Relaxation of a shock in a biased exclusion process with up to 3 particles a site

A particle hops from a site with a to a neighbour with b at rate u(a)v(b) times 4/5 to the right and 1/5 to the left, where u(1…3) = 2, 1, 2 and v(0…2) = 2, 1, 2. Detailed balance makes minus the generator similar to a symmetric H = Σhᵢ on the infinite chain. Bound Δ, the infimum of its positive spectrum over finite changes to the empty chain, the full chain and the kink that is empty on the left and full on the right.

All bounds are rounded outwards (lower ones down, upper ones up). The percentage width comes from the printed bounds, as does the percentage after “at least”, which is rounded down.

By occupations, minus the generator has these nonzero blocks on one bond:
01 10 (and 1 more with this spectrum): [[4,−4], [−16,16]]/5, eigenvalues 0, 4
02 11 20 (and 1 more with this spectrum): [[2,−2,0], [−8,10,−2], [0,−8,8]]/5, eigenvalues 0, 6/5, 14/5
03 12 21 30: [[4,−4,0,0], [−16,17,−1,0], [0,−4,8,−4], [0,0,−16,16]]/5, characteristic polynomial x(x − 4)(25x² − 125x + 68), eigenvalues 0, (25 − √353)/10, 4, (25 + √353)/10
The largest eigenvalue of any block is at most 22/5. The slowest blocks on two bonds are
001 010 100 (and 1 more with this spectrum): [[4,−4,0], [−16,20,−4], [0,−16,16]]/5, eigenvalues 0, 12/5, 28/5
002 011 020 101 110 200 (and 1 more with this spectrum): [[2,−2,0,0,0,0], [−8,14,−2,−4,0,0], [0,−8,10,0,−2,0], [0,−16,0,20,−4,0], [0,0,−8,−16,26,−2], [0,0,0,0,−8,8]]/5, eigenvalues 0, 1.00, 1.54, 2.52, 4.16, …
3 particles (and 1 more with this spectrum): eigenvalues 0, 0.638, 1.20, 2.47, 2.81, …
4 particles (and 1 more with this spectrum): eigenvalues 0, 0.926, 1.28, 1.95, 2.52, …

Upper bounds. A lone particle or hole has the band w(1 − (4/5)cos k), with w = 4, so Δ ≤ 4/5. A kink's sector has exactly one zero mode, so by min–max the second level of any truncation is at least Δ. The configurations …0033…, …001233…, …0010233…, …002133…, …0013233… give [[4,−4,0,0,0], [−16,25,−4,−1,−4], [0,−16,26,0,0], [0,−4,0,12,0], [0,−16,0,0,26]]/5, whose lowest level is about 0.125 and whose second is at most 2.34. A droplet, a few particles in the empty chain or holes in the full one, has no zero mode, so its first level counts. It is taken up to translation, at k = 0. Keeping more and more configurations, and leaving out sectors that repeat a last bound:
sector of | configurations kept | Δ ≤ | seconds, including any abandoned larger truncations
…0033… | 5, 22, 198 | 2.34, 0.923, 0.618 | 0.6
…00133… | 7, 27, 232 | 1.96, 1.17, 0.794 | 0.6
…00200… | 3, 5, 9, 15, 31 | 1.22, 1.11, 1.08, 1.08, 1.08 | 0.04
…00300… | 6, 15, 45, 120, 496 | 1.77, 1.53, 1.48, 1.47, 1.47 | 0.9
…003100… | 10, 31, 122, 441 | 2.44, 1.87, 1.76, 1.75 | 1

Lower bounds. Let εₘ be the least nonzero level of m consecutive terms with open ends. Terms more than 1 apart commute, so their products are ≥ 0, and ‖h‖ ≤ 22/5. Squaring the block and adding its translates, as Knabe did, then gives Δ ≥ (mεₘ − 22/5)/(m − 1), which no length below makes positive. More flexibly, a semidefinite program makes Σᵢⱼhᵢhⱼ/(m − |i − j|) − γΣhᵢ/m + Y⊗1 − 1⊗Y ≥ 0 on the block, where Y acts on the excited states of m − 1 terms, within each class of strings that they connect. Over all translates Y cancels and only distant products are missing, so H² ≥ γH and Δ ≥ γ.
m | largest matrix | εₘ ≥ | particles in it | unknowns in Y | γ | seconds
2 | 12 | 0.6376 | 3 | 14 | 0.369 | 0.05
3 | 44 | 0.6269 | 3 | 258 | 0.554 | 0.2
4 | 155 | 0.6190 | 3 | 3918 | 0.568 | 19
5 | 580 | 0.6054 | 9 | – | not run | 1

What mattered at m = 3. Each version of that inequality is limited by a worst block state (uncertified), whose products at distance 0, 1, … add up to about the best γ, in units of its energy. With Y = 0 it has 17, 66, 17% of its energy on successive terms, whereas Y forces equal shares.
version | % of its energy in the leading parts of h, by particles n on the bond | products by distance | γ
Y = 0 | n = 3: 52, n = 2: 16, n = 4: 16, n = 1: 8, the rest: 8 | 1.955, −1.858, 0.020 | 0.117
no products beyond distance 1 | n = 3: 47.0, n = 1: 14.9, n = 5: 14.9, n = 2: 11.6, the rest: 11.6 | 2.185, −1.680 | 0.505
full | n = 3: 44, n = 1: 14, n = 5: 14, n = 2: 14, the rest: 14 | 2.165, −1.629, 0.018 | 0.554

So 0.568 ≤ Δ ≤ 0.618, a width of 8.1% of the upper bound. The sector of …0033… therefore has a level at least 22% below the lone particle's and hole's bands.